Raising a lower bound with T1 and T2 operators, a few at a time: 8 electrons in 6 orbitals of dihydroxycarbene with its C–O3 bond stretched to 1.50 Å

Dihydroxycarbene (CH₂O₂, SMILES O[C]O, with its heavy atoms numbered from the left), with its C–O3 bond stretched from 1.29 to 1.50 Å. We keep 8 electrons in 6 localized RHF/6-31G orbitals, and freeze the other 16. Filled in the mean field: 1 = σ(C–O3), 2 = p(O1), 3 = p(O3), 4 = sp(C). Empty: 5 = p(C), 6 = σ*(C–O3).

Let a_p and b_p remove an up and a down electron from orbital p, and E_pq = a_p†a_q + b_p†b_q. Then H = Σ h_pq E_pq + ½ Σ (pq|rs) (E_pq E_rs − δ_qr E_ps) is defined by these rounded integrals, with h_pq = h_qp and (pq|rs) = (qp|rs) = (rs|pq). Any others are set to zero. That can drop small repulsion integrals, apart from their mean field, which we add to h. With that and the rounding, this H is only a model of the active space. Energies are in millihartree.
h11 = −4281, h22 = −3017, h33 = −3503, h44 = −3204, h55 = −3112, h66 = −3294, h14 = −177, h16 = 109, h23 = −48, h25 = −170, h35 = 44, h46 = −144
(11|11) = 784, (11|22) = 290, (11|33) = 624, (11|44) = 399, (11|55) = 445, (11|66) = 645, (22|22) = 696, (22|33) = 231, (22|44) = 331, (22|55) = 422, (22|66) = 339, (33|33) = 717, (33|44) = 299, (33|55) = 350, (33|66) = 508, (44|44) = 670, (44|55) = 531, (44|66) = 487, (55|55) = 566, (55|66) = 506, (66|66) = 633
(12|12) = 2, (13|13) = 60, (14|14) = 14, (15|15) = 15, (16|16) = 170, (23|23) = 3, (24|24) = 9, (25|25) = 81, (26|26) = 4, (34|34) = 5, (35|35) = 47, (36|36) = 21, (45|45) = 78, (46|46) = 48, (56|56) = 31
(11|14) = 20, (11|16) = −106, (11|23) = 2, (11|25) = 54, (11|35) = −48, (11|46) = 62, (22|14) = −2, (22|16) = 55, (22|23) = −11, (22|25) = −124, (22|35) = 40, (22|46) = −16, (33|14) = 5, (33|16) = −156, (33|23) = −10, (33|25) = 37, (33|35) = −109, (33|46) = 47, (44|14) = 6, (44|16) = 99, (44|23) = 18, (44|25) = 75, (44|35) = 56, (44|46) = −22, (55|14) = 15, (55|16) = 84, (55|23) = 14, (55|25) = 52, (55|35) = 50, (55|46) = 7, (66|14) = 17, (66|16) = −3, (66|23) = 8, (66|25) = 59, (66|35) = −7, (66|46) = 34
(12|13) = 3, (12|15) = 5, (12|24) = 2, (12|26) = 2, (12|36) = 2, (12|45) = 5, (12|56) = 6, (13|24) = 5, (13|26) = 5, (13|34) = 2, (13|36) = −25, (13|45) = 16, (13|56) = 22, (14|16) = 15, (14|23) = 2, (14|25) = 5, (14|35) = 6, (14|46) = 22, (15|24) = 5, (15|26) = 5, (15|34) = 5, (15|36) = 11, (15|45) = 16, (15|56) = 17, (16|23) = 12, (16|25) = 15, (16|35) = 70, (16|46) = −10, (23|25) = 12, (23|35) = 8, (24|34) = 6, (24|45) = 24, (24|56) = 6, (25|35) = 7, (25|46) = 5, (26|45) = 5, (26|56) = 9, (34|36) = 3, (34|45) = 18, (34|56) = 6, (35|46) = −7, (36|45) = 5, (45|56) = 21

E₀ is the lowest energy of this finite-basis H for 8 electrons with total spin 0. ⟨H⟩ is linear in the moments γ_pq = ⟨E_pq⟩ and Γ(pq|rs) = ⟨E_pq E_rs⟩ − δ_qr γ_ps, the spin-free one- and two-electron reduced density matrices (RDMs). As H is real, we can take the state to be real, with γ_pq = γ_qp and Γ(pq|rs) = Γ(rs|pq) = Γ(qp|sr). Minimizing ⟨H⟩ over all values of the moments that meet a chosen set of necessary conditions is a semidefinite program, and gives a lower bound (the variational 2-RDM method, or bootstrap).

Our operators are the excitations E_pq, the triplet excitations M_pq = √6 b_p†a_q, the singlet pairs S_pq = b_q a_p + b_p a_q, the triplet pairs T_pq = √6 a_q a_p, the hole pairs S† and T†, and c_p = √2 a_p and c†. The square roots only clear fractions. Averaging a state over all directions of its spin leaves γ and Γ unchanged, so we always do so, for trial states too. Then γ and Γ determine the averages of our operators' products, through ⟨a_p†a_q⟩ = γ_pq/2, ⟨a_p†b_r†b_s a_q⟩ = [2Γ(pq|rs) + Γ(ps|rq)]/6 and ⟨a_p†a_r†a_s a_q⟩ = [Γ(pq|rs) − Γ(ps|rq)]/6, and the same with a and b exchanged.

The N-representability conditions that we impose are:
- Sum rules, two for the number of electrons and one for the total spin: Σ γ_pp = 8, Σ_r Γ(pq|rr) = 7γ_pq and Σ_r Γ(pr|rq) = −2γ_pq.
- The square O†O has ⟨O†O⟩ ≥ 0 for every real combination O of the operators in a chosen basis, so that their moment matrix ⟨A†B⟩ is positive semidefinite. It has a block for each type of operator, and the constant 1 counts as type E. Complete blocks give the P (S, T), Q (S†, T†) and G (E, M) conditions.

For a cubic operator O, the three-body terms cancel in the anticommutator {O†, O} = O†O + OO†, which we take as its square. So ⟨{O†, O}⟩ ≥ 0 is one more condition on the same moments (Erdahl). Cubic operators in the basis get blocks of their own, with entries ⟨{A†, B}⟩. The blocks Ec and Ma hold the products E_pq c_r (spin 1/2) and M_pq a_r (spin 3/2), and if complete they give the T2 condition. Sc and Ta hold S_pq c_r (spin 1/2) and T_pq a_r (spin 3/2), and give T1. Not all are independent, as S_pq c_r + S_qr c_p + S_rp c_q = 0.

This H is small enough to diagonalize, so we do that first. To make a trial state, we take the main kets of the exact lowest state, and optimize and round their amplitudes. This trial state, which we don't normalize, gives an upper bound. In its kets, pq creates the singlet pair a_p†b_q† + a_q†b_p†, and pp creates a_p†b_p†.
ψ = 1000|11 22 33 44⟩ − 118|11 22 33 55⟩ − 85|22 33 44 66⟩ − 60|11 33 44 55⟩ + 41|11 22 35 44⟩ − 40|11 22 44 55⟩ − 39|16 22 35 44⟩ − 37|11 22 33 66⟩ − 17|14 22 33 66⟩ + 15|11 22 35 46⟩ − 13|11 22 44 66⟩ + 12|22 33 55 66⟩ + 10|16 22 44 55⟩ + 10|22 35 44 66⟩ + 9|11 22 33 46⟩ + 8|11 25 33 44⟩ + 8|13 22 44 56⟩ + 6|11 24 33 56⟩ − 6|22 33 44 55⟩ − 5|11 22 35 66⟩ − 5|11 22 36 45⟩ − 5|11 22 46 55⟩ + 5|11 23 44 55⟩ + 5|16 22 33 44⟩ + 5|33 44 55 66⟩ + 4|11 22 55 66⟩ + 4|12 33 44 56⟩ − 4|16 22 33 55⟩ + 3|14 22 35 66⟩ − 3|16 25 33 44⟩ + 2|11 33 55 66⟩ + 2|22 44 55 66⟩ − |13 22 45 66⟩ − |23 44 55 66⟩
Its energy is U ≈ −16678.406, and its correlation energy, counted from its first ket, is 45. The orbitals hold 1.98, 1.99, 1.98, 1.97, 0.05 and 0.03 electrons. By the gap we mean U minus the lower bound, and by a gain or loss a rise or fall of the lower bound. We also use E₀ to judge our progress and decide when to stop.

We start with every linear and quadratic operator in the basis. The bound is then −16680.244.

At each step we look for single operators or small groups that would rule out the current minimizer, and shortlist them, mainly by cheap estimates that use ψ. We try each candidate by solving again, and keep the one that raises the bound most per operator. Those that we show or work through are picked afterwards: the winner, and a sample that favours large gains and violations. Choices are made before rounding, and ties or very near ties are broken arbitrarily. Gains, losses and computed bounds follow from the rounded gaps, so a very small gain or loss shows as zero. Moments, matrix entries, weights and other diagnostics are each rounded from unrounded values, so they can disagree in the last digits, or show as zero when small. Numbers are computed in floating point unless they are called proved. Proved bounds are rounded outwards, and the windows between them come from the printed numbers, as do percentages. By the minimizer we mean the optimal moments, taken near their analytic centre if they aren't unique.

The dual solution is a certificate: it writes ⟨H⟩ as the bound plus nonnegative terms, such as weighted squares. A term's slack is its value in ψ, so the slacks add up to the gap and show where the bound, or ψ, falls short. In a tight certificate, an operator's square can therefore have a large weight only if the operator nearly annihilates ψ. A certificate's split into squares isn't unique, so squares that we quote in different places can come from different splits.

Step 1. The gap is 1.838. We try 20 candidates, and show 5.
Slack in each block or other part of the certificate, leaving out any that rounds to zero: E 0.64, M 0.32, S 0.10, S† 0.31, T† 0.47.
Terms with most slack, taking at most one from each block: the square of E16 − 0.35 E33 + 0.32 E35 + 0.99 + … with weight 432 has 0.33; the square of M44 − 0.96 M66 − 0.91 M11 + 0.72 M14 + … with weight 22 has 0.18.
The off-diagonal moments that lower the minimizer's energy most, relative to ψ, are Γ(16|16) = −0.176 (−0.165 in ψ; coefficient 170 in ⟨H⟩, counting every term with this moment), Γ(46|46) = −0.093 (−0.072 in ψ; coefficient 48 in ⟨H⟩), γ14 = 0.0083 (0.0067 in ψ; coefficient −354 in ⟨H⟩) and Γ(25|52) = −0.048 (−0.043 in ψ; coefficient 81 in ⟨H⟩).
Gains from some candidates: E15c4, E41c5, E44c5, E45c1 and E45c4 → 0.009; M31a3, M41a6, M44a6, M51a5 and M61a4 → 0.173; M41a6, M44a6 and M61a4 → 0.088; S11c6, S16c4, S35c1, S44c6 and S55c6 → 0.181; S15c6, S16c5, S44c3, S46c5 and S66c3 → 0.016.
A larger group can help where its members can't. So when progress is slow, we may also add many of a block's operators at once, and repeatedly drop those that the certificate needs least. Of the groups along the way that are small enough for one step (never over 14) and keep over 15% of the gain that the pruning starts with, we take the one that gains most per operator. Blocks that are hardly violated or lack fewer than four operators are left out. A dash means that the operators added gain too little to be worth pruning, or that pruning left no such group. In blocks Ec, Ma and Sc the pruning starts from only 64 of the missing operators.
block | lowest eigenvalue if complete | missing operators | gain from all | group left by pruning | its gain | per operator
Ec | −0.013 | 216 | 1.763 | E11c6, E16c1, E22c6, E26c2, E41c4, E41c6, E44c1, E44c6, E46c1, E46c4, E55c6, E61c1, E64c1 | 0.105 | 0.0081
Ma | −0.016 | 90 | 1.375 | M11a5, M12a6, M14a5, M31a6, M41a5, M43a4, M43a6, M45a6, M51a4, M61a3, M65a6 | 0.494 | 0.045
Sc | −0.018 | 90 | 0.667 | S11c6, S44c6, S46c1, S55c6 | 0.153 | 0.038
We keep M11a5, M12a6, M14a5, M31a6, M41a5, M43a4, M43a6, M45a6, M51a4, M61a3 and M65a6.

In tables, O combines the new operators, and perhaps some already in the basis, so that its square has a negative average at the minimizer.

Steps 2 to 11, showing only what we keep:
step | gap | add | O | ⟨{O†, O}⟩ | in ψ | gain
2 | 1.344 | M13a6 | M65a6 + 0.8 M14a5 + 0.7 M41a5 + 0.4 M13a6 + 0.4 M43a6 − 0.07 M51a4 | −0.0010 | 0.0043 | 0.046
3 | 1.298 | M42a6, M44a5, M54a6 | M44a5 + 0.4 M41a5 + 0.3 M14a5 + 0.2 M42a6 − 0.08 M54a6 − 0.04 M51a4 | −0.0018 | 0.0015 | 0.122
4 | 1.176 | M13a4 | M43a4 + 0.3 M13a4 − 0.2 M14a5 − 0.1 M41a5 − 0.02 M45a6 + 0.01 M51a4 | −0.0011 | 0.0019 | 0.062
5 | 1.114 | M21a6 | M21a6 + 0.6 M31a6 | −0.0013 | 0.0010 | 0.046
6 | 1.068 | M24a6 | M21a6 + 0.4 M42a6 + 0.3 M24a6 + 0.3 M31a6 + 0.12 M12a6 | −0.00055 | 0.0026 | 0.039
7 | 1.029 | M62a4 | M42a6 + 0.9 M21a6 + 0.5 M24a6 + 0.2 M12a6 − 0.04 M62a4 | −0.0030 | 0.0029 | 0.036
8 | 0.993 | M31a4 | (no short one found with round coefficients and a sizeable violation) | – | – | 0.023
9 | 0.970 | M22a3 | (no short one found with round coefficients and a sizeable violation) | – | – | 0.022
10 | 0.948 | M22a5 | M22a5 − 0.1 M12a6 − 0.1 M42a6 | −0.00027 | 0.00029 | 0.031
11 | 0.917 | M64a5 | (no short one found with round coefficients and a sizeable violation) | – | – | 0.026

If a square averages to −v at the minimizer, forcing it up to zero should raise the bound by about kv²/2, where k is its stiffness. A new operator often gains more than that, since it allows other squares too. One extra solve gives the stiffness of every square: 1/k = gᵀ(∇²Φ)⁻¹g, where g is the gradient of that average with respect to the independent moments, and Φ = −μ Σ log det is the interior-point solver's barrier, summed over the blocks and scalar inequalities, at the central path's point with μ = gap/200.

Step 12. The gap is 0.891. We try 32 candidates, and show 7.
Slack by part: E 0.39, M 0.06, S 0.04, S† 0.14, T† 0.07, Ma 0.19.
Terms with most slack: the square of E16 + 0.38 E35 − 0.36 E33 + 1.03 + … with weight 391 has 0.27; the square of M14a5 + 0.92 M41a5 + 0.69 M43a6 + 0.68 M65a6 + … with weight 39 has 0.08.
Off the diagonal, the energy is lowered most by Γ(33|35) = 0.0803 (0.0769 in ψ; coefficient −218 in ⟨H⟩), Γ(16|16) = −0.169 (−0.165 in ψ; coefficient 170 in ⟨H⟩), Γ(16|44) = −0.0041 (−0.0010 in ψ; coefficient 198 in ⟨H⟩) and Γ(16|35) = −0.168 (−0.164 in ψ; coefficient 140 in ⟨H⟩).
add | lowest eigenvector of the enlarged matrix | eigenvalue −v | eigenvector's square in ψ | k | kv²/2 | gain
M11a3, M53a5, M63a6 | 0.7 M53a5 + 0.5 M11a3 + 0.3 M43a6 − 0.2 M63a6 + … | −0.0034 | 0.0014 | 2800 | 0.016 | 0.021
M15a6 | 0.6 M13a6 + 0.5 M65a6 + 0.4 M31a6 + 0.022 M15a6 + … | −0.00076 | 0.00060 | 30000 | 0.009 | 0.014
M32a5 | 0.5 M22a5 − 0.4 M14a5 − 0.4 M41a5 − 0.1 M32a5 + … | −0.00021 | 0.00046 | 150000 | 0.003 | 0.006
M41a3 | 0.6 M31a6 + 0.4 M31a4 + 0.3 M21a6 + 0.1 M41a3 + … | −0.00051 | 0.00039 | 32000 | 0.004 | 0.016
M51a6 | 0.6 M65a6 + 0.4 M14a5 + 0.3 M41a5 − 0.2 M51a6 + … | −0.00012 | 0.00064 | 200000 | 0.001 | 0.006
M53a5 | 0.8 M53a5 + 0.3 M43a6 − 0.2 M65a6 − 0.2 M13a6 + … | −0.0020 | 0.0014 | 5500 | 0.011 | 0.013
M61a5 | 0.4 M65a6 + 0.4 M14a5 + 0.4 M21a6 − 0.03 M61a5 + … | −0.000078 | 0.00074 | 500000 | 0.002 | 0.004
We keep M41a3, which takes two electrons from σ(C–O3) and p(O3) and puts one into sp(C). Since M41a3 puts an electron into the nearly full sp(C), and its adjoint puts an electron into the nearly full p(O3), both nearly annihilate ψ, and its square averages to only 0.10 there.

Step 13. The gap is 0.875. We try 35 candidates, and show 7.
The minimizer has Γ(55|55) = 0.041 (0.038 in ψ) and Γ(33|55) = 0.085 (0.081 in ψ). For A = M53a5, B = M65a6, C = M13a6 and D = M45a6,
⟨{A†, A}⟩ = 3γ55 − Γ(33|55) − 2Γ(35|53) − 3Γ(55|55) = 0.00042
⟨{A†, B}⟩ = Γ(35|66) + 2Γ(36|65) = 0.00065, ⟨{B†, B}⟩ = 3γ66 − Γ(55|66) − 2Γ(56|65) − 3Γ(66|66) = 0.0232
⟨{A†, C}⟩ = −2Γ(15|56) − Γ(16|55) = 0.00254, ⟨{B†, C}⟩ = −Γ(13|56) − 2Γ(16|53) = −0.0330, ⟨{C†, C}⟩ = 3γ11 − 2Γ(11|33) − 2Γ(11|66) − Γ(13|31) − Γ(16|61) + Γ(33|66) − Γ(36|63) = 0.0695
⟨{A†, D}⟩ = Γ(35|46) + 2Γ(36|45) = −0.032, ⟨{B†, D}⟩ = 3γ46 − Γ(45|56) − 2Γ(46|55) − 3Γ(46|66) = 0.056, ⟨{C†, D}⟩ = −Γ(13|54) − 2Γ(14|53) = 0.002, ⟨{D†, D}⟩ = 3γ44 − 2Γ(44|55) − 2Γ(44|66) − Γ(45|54) − Γ(46|64) + Γ(55|66) − Γ(56|65) = 5.78
So O = A − 0.3B − 0.2C + 0.01D has ⟨{O†, O}⟩ = −0.00048, against 0.0022 in ψ.
Adding M53a5 would give the enlarged matrix the lowest eigenvalue −0.0019, whose eigenvector's square has stiffness 5900, which suggests a gain of 0.011. It gains 0.015.
Other candidates:
add | eigenvector | −v | in ψ | k | kv²/2 | gain
M11a3, M53a5, M63a6 | 0.7 M53a5 + 0.5 M11a3 + 0.3 M43a6 − 0.2 M63a6 + … | −0.0032 | 0.0016 | 3000 | 0.015 | 0.023
M11a4, M41a4, M54a5 | 0.9 M41a4 + 0.5 M11a4 + 0.1 M54a5 | −0.00036 | 0.0023 | 12000 | 0.001 | 0.000
M15a6 | 0.6 M13a6 + 0.5 M65a6 + 0.5 M31a6 + 0.022 M15a6 + … | −0.00076 | 0.00051 | 29000 | 0.008 | 0.013
M42a4 | 0.6 M44a5 − 0.5 M22a5 − 0.4 M43a6 + 0.1 M42a4 + … | −0.000073 | 0.00032 | 130000 | <0.001 | 0.001
M52a3 | 0.6 M22a5 + 0.4 M21a6 − 0.3 M14a5 − 0.006 M52a3 + … | −0.00013 | 0.00036 | 220000 | 0.002 | 0.005
M63a6 | 0.5 M65a6 − 0.4 M43a6 + 0.4 M31a6 + 0.2 M63a6 + … | −0.00053 | 0.0010 | 29000 | 0.004 | 0.008
We keep M53a5, which takes two electrons from p(O3) and p(C) and puts one into p(C).

Step 14. The gap is 0.860. We try 31 candidates, and show 8.
The minimizer has Γ(55|55) = 0.0409 (0.0378 in ψ) and Γ(33|55) = 0.085 (0.081 in ψ). For A = M53a5, B = M11a3 and C = M41a3,
⟨{A†, A}⟩ = 3γ55 − Γ(33|55) − 2Γ(35|53) − 3Γ(55|55) = 0.00177
⟨{A†, B}⟩ = Γ(11|55) + 2Γ(15|51) = −0.00591, ⟨{B†, B}⟩ = 3γ11 − 3Γ(11|11) − Γ(11|33) − 2Γ(13|31) = 0.0183
⟨{A†, C}⟩ = Γ(14|55) + 2Γ(15|54) = −0.0025, ⟨{B†, C}⟩ = 3γ14 − 3Γ(11|14) − Γ(13|34) − 2Γ(14|33) = −0.011, ⟨{C†, C}⟩ = 3γ44 + Γ(11|33) − 2Γ(11|44) − Γ(13|31) − Γ(14|41) − 2Γ(33|44) − Γ(34|43) = 0.10
So O = A + 0.3B + 0.06C has ⟨{O†, O}⟩ = −0.00047, against 0.0019 in ψ.
Adding M11a3 would give eigenvalue −0.0011 and stiffness 8500, so we expect 0.005. It gains 0.008.
Other candidates:
add | eigenvector | −v | in ψ | k | kv²/2 | gain
M11a4, M41a4, M54a5 | 0.9 M41a4 + 0.5 M11a4 + 0.1 M54a5 | −0.00015 | 0.0023 | 13000 | <0.001 | 0.000
M11a6, M41a4, M41a6 | 0.8 M11a6 + 0.5 M41a6 + 0.4 M41a4 | −0.000076 | 0.0013 | 21000 | <0.001 | 0.000
M15a6 | 0.5 M13a6 + 0.4 M65a6 + 0.4 M31a6 + 0.023 M15a6 + … | −0.00068 | 0.00065 | 31000 | 0.007 | 0.015
M32a3 | 0.4 M53a5 − 0.4 M43a4 + 0.3 M14a5 − 0.05 M32a3 + … | −0.000072 | 0.00079 | 88000 | <0.001 | 0.002
M32a5 | 0.5 M22a5 − 0.4 M14a5 − 0.4 M53a5 − 0.2 M32a5 + … | −0.00029 | 0.00050 | 100000 | 0.004 | 0.008
M51a6, M61a5 | 0.8 M51a6 − 0.3 M21a6 − 0.3 M54a6 − 0.2 M41a5 + … | −0.0021 | 0.0015 | 7400 | 0.016 | 0.039
M62a6 | 0.5 M22a5 + 0.5 M43a4 − 0.4 M44a5 + 0.08 M62a6 + … | −0.00013 | 0.00064 | 88000 | 0.001 | 0.003
We keep M51a6 and M61a5.

Step 15. The gap is 0.821. We try 28 candidates, and show 8.
The minimizer has Γ(55|55) = 0.0409 (0.0378 in ψ) and Γ(33|55) = 0.086 (0.081 in ψ). For A = M53a5, B = M11a3, C = M41a3 and D = M13a4,
⟨{A†, A}⟩ = 3γ55 − Γ(33|55) − 2Γ(35|53) − 3Γ(55|55) = 0.00171
⟨{A†, B}⟩ = Γ(11|55) + 2Γ(15|51) = −0.00537, ⟨{B†, B}⟩ = 3γ11 − 3Γ(11|11) − Γ(11|33) − 2Γ(13|31) = 0.0188
⟨{A†, C}⟩ = Γ(14|55) + 2Γ(15|54) = −0.0024, ⟨{B†, C}⟩ = 3γ14 − 3Γ(11|14) − Γ(13|34) − 2Γ(14|33) = −0.0105, ⟨{C†, C}⟩ = 3γ44 + Γ(11|33) − 2Γ(11|44) − Γ(13|31) − Γ(14|41) − 2Γ(33|44) − Γ(34|43) = 0.103
⟨{A†, D}⟩ = −Γ(14|55) − 2Γ(15|54) = 0.0024, ⟨{B†, D}⟩ = 3Γ(11|14) + Γ(13|34) − Γ(14|33) = −0.0033, ⟨{C†, D}⟩ = 3Γ(14|14) = 0.022, ⟨{D†, D}⟩ = 3γ11 − 2Γ(11|33) − 2Γ(11|44) − Γ(13|31) − Γ(14|41) + Γ(33|44) − Γ(34|43) = 0.055
So O = A + 0.3B + 0.07C − 0.05D has ⟨{O†, O}⟩ = −0.00025, against 0.0020 in ψ.
Adding M11a3 would give eigenvalue −0.00091 and stiffness 29000, so we expect 0.012. It gains 0.023.
Gains from other candidates: M12a4 and M42a4 → 0.026; M32a3 → 0.004; M32a3 and M52a5 → 0.035; M52a3 → 0.013; M52a5 → 0.011; M63a4 → 0.015; M63a6 → 0.023.
We keep M11a3, which takes two electrons from σ(C–O3) and p(O3) and puts one into σ(C–O3).

Step 16. The gap is 0.798. We try 25 candidates, and show 8.
add | eigenvector | −v | in ψ | k | kv²/2 | gain
M12a4, M21a4, M41a2 | 0.6 M21a6 + 0.4 M21a4 − 0.4 M22a5 − 0.3 M43a4 + … | −0.0013 | 0.00084 | 29000 | 0.025 | 0.042
M12a4, M41a2, M42a4 | 0.6 M42a4 − 0.4 M42a6 + 0.3 M43a4 + 0.3 M12a4 + … | −0.0011 | 0.0013 | 18000 | 0.011 | 0.028
M15a6 | 0.5 M13a6 − 0.4 M53a5 + 0.4 M31a6 + 0.03 M15a6 + … | −0.00075 | 0.00058 | 41000 | 0.012 | 0.021
M21a4 | 0.7 M21a6 − 0.4 M22a5 − 0.3 M43a4 + 0.08 M21a4 + … | −0.00011 | 0.00094 | 200000 | 0.001 | 0.004
M32a3, M52a5 | 0.5 M53a5 + 0.4 M52a5 + 0.4 M32a3 − 0.3 M43a4 + … | −0.0010 | 0.00077 | 42000 | 0.021 | 0.029
M32a5 | 0.7 M53a5 − 0.4 M22a5 + 0.3 M14a5 + 0.2 M32a5 + … | −0.00041 | 0.0010 | 100000 | 0.008 | 0.015
M42a4 | 0.6 M22a5 − 0.4 M44a5 + 0.3 M65a6 − 0.1 M42a4 + … | −0.00010 | 0.00036 | 140000 | 0.001 | 0.004
M52a5 | 0.7 M53a5 − 0.4 M43a4 + 0.3 M14a5 + 0.1 M52a5 + … | −0.00032 | 0.0012 | 72000 | 0.004 | 0.010
We keep M15a6, which takes two electrons from p(C) and σ*(C–O3) and puts one into σ(C–O3).

Step 17. The gap is 0.777. We try 27 candidates, and show 9.
The minimizer has Γ(11|14) = 0.0051 (0.0038 in ψ; coefficient 40 in ⟨H⟩). For A = M11a6, B = M41a6, C = M41a4 and D = M55a6,
⟨{A†, A}⟩ = 3γ11 − 3Γ(11|11) − Γ(11|66) − 2Γ(16|61) = 0.00315
⟨{A†, B}⟩ = 3γ14 − 3Γ(11|14) − 2Γ(14|66) − Γ(16|64) = −0.00331, ⟨{B†, B}⟩ = 3γ44 − 2Γ(11|44) + Γ(11|66) − Γ(14|41) − Γ(16|61) − 2Γ(44|66) − Γ(46|64) = 0.00904
⟨{A†, C}⟩ = −2Γ(14|46) − Γ(16|44) = −0.00014, ⟨{B†, C}⟩ = Γ(11|46) − Γ(14|61) − 3Γ(44|46) = −0.00531, ⟨{C†, C}⟩ = 3γ44 − Γ(11|44) − 2Γ(14|41) − 3Γ(44|44) = 0.0064
⟨{A†, D}⟩ = −Γ(11|55) − 2Γ(15|51) = 0.0047, ⟨{B†, D}⟩ = −Γ(14|55) − 2Γ(15|54) = 0.0026, ⟨{C†, D}⟩ = 0, ⟨{D†, D}⟩ = 3γ55 − 3Γ(55|55) − Γ(55|66) − 2Γ(56|65) = 0.033
So O = A + 0.8B + 0.6C − 0.2D has ⟨{O†, O}⟩ = −0.00071, against 0.0025 in ψ.
Adding M11a6, M41a4, M41a6 and M55a6 would give eigenvalue −0.00036 and stiffness 23000, so we expect 0.001. They gain 0.002.
Other candidates:
add | eigenvector | −v | in ψ | k | kv²/2 | gain
M11a2 | 0.6 M53a5 + 0.5 M22a5 − 0.3 M22a3 + 0.1 M11a2 + … | −0.00028 | 0.00074 | 140000 | 0.005 | 0.012
M12a4 | 0.5 M22a5 − 0.4 M21a6 + 0.4 M43a4 + 0.07 M12a4 + … | −0.00022 | 0.00074 | 130000 | 0.003 | 0.008
M12a4, M21a4, M41a2 | 0.6 M21a6 + 0.4 M21a4 − 0.3 M22a5 − 0.3 M43a4 + … | −0.0014 | 0.00086 | 28000 | 0.027 | 0.044
M12a4, M21a4, M41a2, M42a4 | 0.5 M21a6 − 0.5 M42a4 + 0.3 M21a4 + 0.3 M42a6 + … | −0.0019 | 0.0010 | 18000 | 0.032 | 0.061
M12a4, M42a4 | 0.7 M42a4 − 0.4 M42a6 + 0.3 M43a4 + 0.3 M12a4 + … | −0.0011 | 0.0013 | 18000 | 0.011 | 0.025
M23a5 | 0.5 M22a5 + 0.4 M21a6 − 0.3 M43a6 + 0.2 M23a5 + … | −0.00029 | 0.00069 | 110000 | 0.005 | 0.009
M32a3, M52a5 | 0.4 M52a5 + 0.4 M53a5 + 0.4 M32a3 − 0.3 M43a4 + … | −0.00092 | 0.00073 | 35000 | 0.015 | 0.027
S13c4, S15c6, S45c6, S56c1 | 0.9 S15c6 + 0.4 S45c6 − 0.3 S56c1 − 0.03 S13c4 | −0.00015 | 0.0022 | 13000 | <0.001 | 0.000
We keep M12a4, M21a4, M41a2 and M42a4. Since M41a2 puts an electron into the nearly full sp(C), and its adjoint puts an electron into the nearly full p(O1), both nearly annihilate ψ, and its square averages to only 0.093 there.

Step 18. The gap is 0.716. We try 16 candidates, and show 8.
add | eigenvector | −v | in ψ | k | kv²/2 | gain
M11a2 | 0.6 M53a5 + 0.3 M21a6 − 0.3 M22a3 + 0.2 M11a2 + … | −0.00037 | 0.0010 | 140000 | 0.010 | 0.014
M11a2, M62a6 | 0.6 M53a5 + 0.4 M11a2 − 0.3 M22a3 − 0.3 M62a6 + … | −0.00058 | 0.00065 | 95000 | 0.016 | 0.027
M23a5 | 0.5 M22a5 + 0.4 M21a6 + 0.3 M42a6 + 0.1 M23a5 + … | −0.00022 | 0.00045 | 130000 | 0.003 | 0.007
M32a5 | 0.6 M53a5 + 0.3 M51a6 + 0.3 M43a6 + 0.2 M32a5 + … | −0.00020 | 0.0011 | 120000 | 0.002 | 0.006
M34a6 | 0.7 M65a6 + 0.4 M13a6 + 0.4 M51a6 + 0.1 M34a6 + … | −0.00047 | 0.0010 | 42000 | 0.005 | 0.013
M34a6, M63a4 | 0.5 M14a5 − 0.4 M44a5 − 0.4 M65a6 + 0.4 M11a5 + … | −0.00089 | 0.0013 | 15000 | 0.006 | 0.024
M61a2 | 0.5 M22a5 − 0.5 M21a6 + 0.3 M13a6 − 0.01 M61a2 + … | −0.00016 | 0.00055 | 200000 | 0.003 | 0.007
M62a6 | 0.5 M51a6 + 0.4 M21a6 + 0.3 M53a5 + 0.1 M62a6 + … | −0.00022 | 0.0010 | 99000 | 0.002 | 0.005
We keep M11a2, which takes two electrons from σ(C–O3) and p(O1) and puts one into σ(C–O3).

Step 19. The gap is 0.702. We try 13 candidates, and show 7.
add | eigenvector | −v | in ψ | k | kv²/2 | gain
M32a3 | 0.5 M43a4 + 0.4 M22a5 − 0.3 M14a5 + 0.08 M32a3 + … | −0.00013 | 0.00073 | 200000 | 0.002 | 0.005
M32a5 | 0.4 M53a5 + 0.4 M43a6 + 0.3 M14a5 + 0.2 M32a5 + … | −0.00019 | 0.00082 | 140000 | 0.003 | 0.005
M34a6 | 0.6 M65a6 + 0.5 M13a6 + 0.4 M51a6 + 0.1 M34a6 + … | −0.00047 | 0.0010 | 52000 | 0.006 | 0.014
M34a6, M62a6, M63a4 | 0.4 M14a5 − 0.4 M51a6 − 0.4 M65a6 − 0.4 M44a5 + … | −0.00092 | 0.0014 | 18000 | 0.008 | 0.042
M34a6, M63a4 | 0.4 M14a5 − 0.4 M65a6 − 0.4 M44a5 − 0.4 M51a6 + … | −0.00083 | 0.0013 | 19000 | 0.007 | 0.025
M52a5 | 0.5 M53a5 − 0.5 M43a4 + 0.3 M14a5 + 0.09 M52a5 + … | −0.00020 | 0.0010 | 100000 | 0.002 | 0.006
M61a2 | 0.6 M22a5 − 0.4 M21a6 − 0.3 M44a5 − 0.009 M61a2 + … | −0.00012 | 0.00035 | 290000 | 0.002 | 0.006
We keep M34a6, which takes two electrons from sp(C) and σ*(C–O3) and puts one into p(O3).

Step 20. The gap is 0.688. We try 12 candidates, and show 6.
add | eigenvector | −v | in ψ | k | kv²/2 | gain
M23a5 | 0.5 M22a5 + 0.4 M21a6 − 0.3 M13a6 + 0.1 M23a5 + … | −0.00025 | 0.00053 | 140000 | 0.004 | 0.010
M32a3 | 0.5 M43a4 − 0.4 M14a5 − 0.3 M51a6 + 0.07 M32a3 + … | −0.00011 | 0.00083 | 230000 | 0.001 | 0.004
M32a5 | 0.4 M53a5 + 0.3 M51a6 + 0.3 M43a6 + 0.2 M32a5 + … | −0.00022 | 0.00083 | 130000 | 0.003 | 0.007
M52a3 | 0.5 M22a5 − 0.4 M43a6 − 0.3 M41a5 − 0.009 M52a3 + … | −0.00021 | 0.00052 | 190000 | 0.004 | 0.011
M62a6 | 0.5 M53a5 + 0.4 M11a2 − 0.3 M62a6 + 0.3 M22a5 + … | −0.00036 | 0.00061 | 110000 | 0.007 | 0.012
M63a4 | 0.6 M14a5 − 0.5 M44a5 + 0.4 M11a5 + 0.04 M63a4 + … | −0.00073 | 0.0012 | 21000 | 0.006 | 0.011
We keep M62a6, which takes two electrons from p(O1) and σ*(C–O3) and puts one into σ*(C–O3).

Step 21. The gap is 0.676. We try 11 candidates, and show 7.
add | eigenvector | −v | in ψ | k | kv²/2 | gain
M23a5 | 0.5 M22a5 + 0.4 M21a6 − 0.3 M13a6 + 0.1 M23a5 + … | −0.00029 | 0.00057 | 120000 | 0.005 | 0.010
M32a3 | 0.5 M43a4 − 0.3 M53a5 − 0.3 M14a5 + 0.08 M32a3 + … | −0.00015 | 0.00084 | 180000 | 0.002 | 0.005
M32a5 | 0.3 M43a6 + 0.3 M51a6 + 0.3 M14a5 + 0.2 M32a5 + … | −0.00020 | 0.00081 | 140000 | 0.003 | 0.008
M52a3 | 0.6 M22a5 − 0.4 M43a6 + 0.3 M21a6 − 0.008 M52a3 + … | −0.00022 | 0.00050 | 180000 | 0.004 | 0.010
M52a5 | 0.6 M43a4 − 0.4 M53a5 − 0.3 M14a5 − 0.09 M52a5 + … | −0.00016 | 0.00091 | 150000 | 0.002 | 0.005
M61a2 | 0.6 M22a5 − 0.4 M21a6 − 0.3 M44a5 − 0.009 M61a2 + … | −0.00013 | 0.00033 | 300000 | 0.003 | 0.006
M63a4 | 0.6 M14a5 − 0.5 M44a5 + 0.4 M11a5 + 0.04 M63a4 + … | −0.00094 | 0.0012 | 20000 | 0.009 | 0.016
We keep M63a4, which takes two electrons from p(O3) and sp(C) and puts one into σ*(C–O3). To see why M14a5 and M63a4 go together, note that M14a5|16 22 35 44⟩ = M63a4|11 22 33 44⟩ and M14a5|13 22 44 56⟩ = −M63a4|11 22 33 44⟩. In ψ, |16 22 35 44⟩, |13 22 44 56⟩ and |11 22 33 44⟩ have amplitudes −39, 8 and 1000, so they cancel in M14a5 + 0.047 M63a4. Its square averages to 0.012 in ψ, against 0.025 for M14a5 alone.

Step 22. The gap is 0.660. We try 12 candidates, and show 6.
Slack by part: E 0.27, M 0.02, S 0.03, S† 0.09, T† 0.03, Ma 0.22.
Terms with most slack: the square of E16 + 0.41 E35 − 0.36 E33 + 0.92 + … with weight 384 has 0.23; the square of M14a5 + 0.89 M41a5 + 0.79 M43a6 + 0.49 M21a6 + … with weight 37 has 0.06.
The minimizer has Γ(14|44) = 0.0066 (0.0056 in ψ; coefficient 12 in ⟨H⟩). For A = M41a6, B = M44a6 and C = M61a4,
⟨{A†, A}⟩ = 3γ44 − 2Γ(11|44) + Γ(11|66) − Γ(14|41) − Γ(16|61) − 2Γ(44|66) − Γ(46|64) = 0.0089
⟨{A†, B}⟩ = −3Γ(14|44) + Γ(14|66) − Γ(16|64) = 0.0020, ⟨{B†, B}⟩ = 3γ44 − 3Γ(44|44) − Γ(44|66) − 2Γ(46|64) = 0.0029
⟨{A†, C}⟩ = −3Γ(46|46) = 0.223, ⟨{B†, C}⟩ = 3Γ(16|46) = 0.092, ⟨{C†, C}⟩ = 3γ66 + Γ(11|44) − 2Γ(11|66) − Γ(14|41) − Γ(16|61) − 2Γ(44|66) − Γ(46|64) = 5.80
So O = A + 0.7B − 0.05C has ⟨{O†, O}⟩ = −0.0011, against 0.0019 in ψ.
Adding M41a6, M44a6 and M61a4 would give eigenvalue −0.00080 and stiffness 15000, so we expect 0.005. They gain 0.008, though none of them helps alone.
Other candidates:
add | eigenvector | −v | in ψ | k | kv²/2 | gain
M23a5 | 0.5 M22a5 − 0.4 M13a6 + 0.3 M21a6 + 0.2 M23a5 + … | −0.00029 | 0.00059 | 120000 | 0.005 | 0.009
M32a5 | 0.4 M65a6 + 0.3 M13a6 + 0.3 M43a6 + 0.2 M32a5 + … | −0.00020 | 0.00070 | 120000 | 0.002 | 0.007
M52a3 | 0.6 M22a5 − 0.4 M43a6 − 0.3 M13a6 − 0.008 M52a3 + … | −0.00020 | 0.00051 | 180000 | 0.004 | 0.009
M52a5 | 0.5 M43a4 − 0.3 M14a5 + 0.3 M22a5 − 0.07 M52a5 + … | −0.00011 | 0.00089 | 230000 | 0.001 | 0.004
M61a2 | 0.6 M22a5 − 0.3 M14a5 + 0.3 M65a6 − 0.012 M61a2 + … | −0.00018 | 0.00044 | 210000 | 0.003 | 0.008
We keep M23a5, which takes two electrons from p(O3) and p(C) and puts one into p(O1).

Step 23. The gap is 0.651. We try 10 candidates, and show 6.
add | eigenvector | −v | in ψ | k | kv²/2 | gain
M32a3 | 0.5 M43a4 − 0.4 M53a5 − 0.3 M14a5 + 0.07 M32a3 + … | −0.00010 | 0.00092 | 210000 | 0.001 | 0.004
M32a5 | 0.5 M44a5 − 0.4 M22a5 − 0.3 M53a5 − 0.3 M32a5 + … | −0.00025 | 0.00047 | 91000 | 0.003 | 0.008
M41a6, M44a6, M61a4 | 0.8 M41a6 + 0.6 M44a6 − 0.04 M61a4 | −0.00082 | 0.0013 | 16000 | 0.005 | 0.008
M52a3 | 0.5 M23a5 + 0.4 M14a5 − 0.4 M31a6 + 0.03 M52a3 + … | −0.00034 | 0.00040 | 120000 | 0.007 | 0.016
M52a5 | 0.5 M43a4 − 0.4 M53a5 − 0.3 M14a5 − 0.07 M52a5 + … | −0.00011 | 0.0010 | 190000 | 0.001 | 0.004
M61a2 | 0.6 M22a5 + 0.4 M42a4 − 0.3 M14a5 − 0.011 M61a2 + … | −0.00015 | 0.00040 | 220000 | 0.002 | 0.006
We keep M52a3, which takes two electrons from p(O1) and p(O3) and puts one into p(C). Note that M23a5|11 33 44 55⟩ = M52a3|11 22 33 44⟩. These kets have amplitudes −60 and 1000 in ψ, so they cancel in M23a5 + 0.06 M52a3. Its square averages to 0.0018 in ψ, against 0.023 for M23a5 alone.

Step 24. The gap is 0.635. We try 6 candidates, and show 4.
Gains from some candidates: M32a3 → 0.002; M32a5 → 0.004; M52a5 → 0.002; M61a2 → 0.007.
We again add many operators at once and prune them. In blocks Ec and Sc the pruning starts from only 64 of the missing operators.
block | lowest eigenvalue if complete | missing operators | gain from all | group left by pruning | its gain | per operator
Ec | −0.0027 | 216 | 0.561 | – | – | –
Ma | −0.0031 | 51 | 0.172 | M31a5, M34a5, M35a6, M41a6, M44a6, M51a3, M55a6, M61a4 | 0.071 | 0.0089
Sc | −0.0026 | 90 | 0.077 | – | – | –
We keep M31a5, M34a5, M35a6, M41a6, M44a6, M51a3, M55a6 and M61a4.

At steps 2, 7, 18 and 22 we also tried adding many operators at once and pruning them, but got no better small group. With 47 operators added, the bound is −16678.970 and the gap is 0.564. We stop here to keep the program small.

To judge what completing one block would gain, we can add up kv²/2 over the negative eigenvectors that it would have at the last minimizer:
block | lowest eigenvalue | Σ kv²/2 | gain
Ec | −0.0015 | 0.41 | 0.490
Ma | −0.0012 | 0.047 | 0.101
Sc | −0.0015 | 0.020 | 0.022
Ta | 0.0004 | 0 | 0.000
Completing every cubic block would leave a gap of 0.074.

To see which of the first 18 choices still matter, we take each out of the final basis in turn:
operators | gain when added | loss if removed now
M11a5, M12a6, M14a5, M31a6, M41a5, M43a4, M43a6, M45a6, M51a4, M61a3, M65a6 | 0.494 | 0.642
M13a6 | 0.046 | 0.041
M42a6, M44a5, M54a6 | 0.122 | 0.072
M13a4 | 0.062 | 0.030
M21a6 | 0.046 | 0.062
M24a6 | 0.039 | 0.022
M62a4 | 0.036 | 0.020
M31a4 | 0.023 | 0.012
M22a3 | 0.022 | 0.011
M22a5 | 0.031 | 0.018
M64a5 | 0.026 | 0.016
M41a3 | 0.016 | 0.013
M53a5 | 0.015 | 0.029
M51a6, M61a5 | 0.039 | 0.048
M11a3 | 0.023 | 0.014
M15a6 | 0.021 | 0.025
M12a4, M21a4, M41a2, M42a4 | 0.061 | 0.051
M11a2 | 0.014 | 0.020

The sum-of-squares certificate for the conditions that we chose, rounded to rational numbers and verified in exact arithmetic, proves E₀ ≥ −16678.971. These are some of its main squares:
weight | operator | slack
72 | M65a6 − 0.67 M11a5 − 0.46 M31a6 + 0.35 M14a5 + … | 0.01
43 | M44a5 + 0.26 M41a5 + 0.21 M31a4 − 0.21 M53a5 + … | 0.01
41 | M21a6 + 0.44 M42a6 + 0.37 M23a5 + 0.31 M21a4 + … | 0.02
36 | M14a5 + 0.85 M43a6 + 0.85 M41a5 + 0.64 M11a5 + … | 0.03
21 | M55a6 − 0.93 M41a6 + 0.63 M34a5 − 0.62 M44a6 + … | 0.04
11 | M31a6 + 0.8 M13a6 + 0.74 M11a5 − 0.72 M53a5 + … | 0.01

With the trial state, we have proved −16678.971 ≤ E₀ ≤ −16678.406, a window of 0.565, or 1.3% of ψ's correlation energy. Our earlier diagonalization gave E₀ ≈ −16678.449, so the lower bound is off by 0.522 and the upper by 0.043.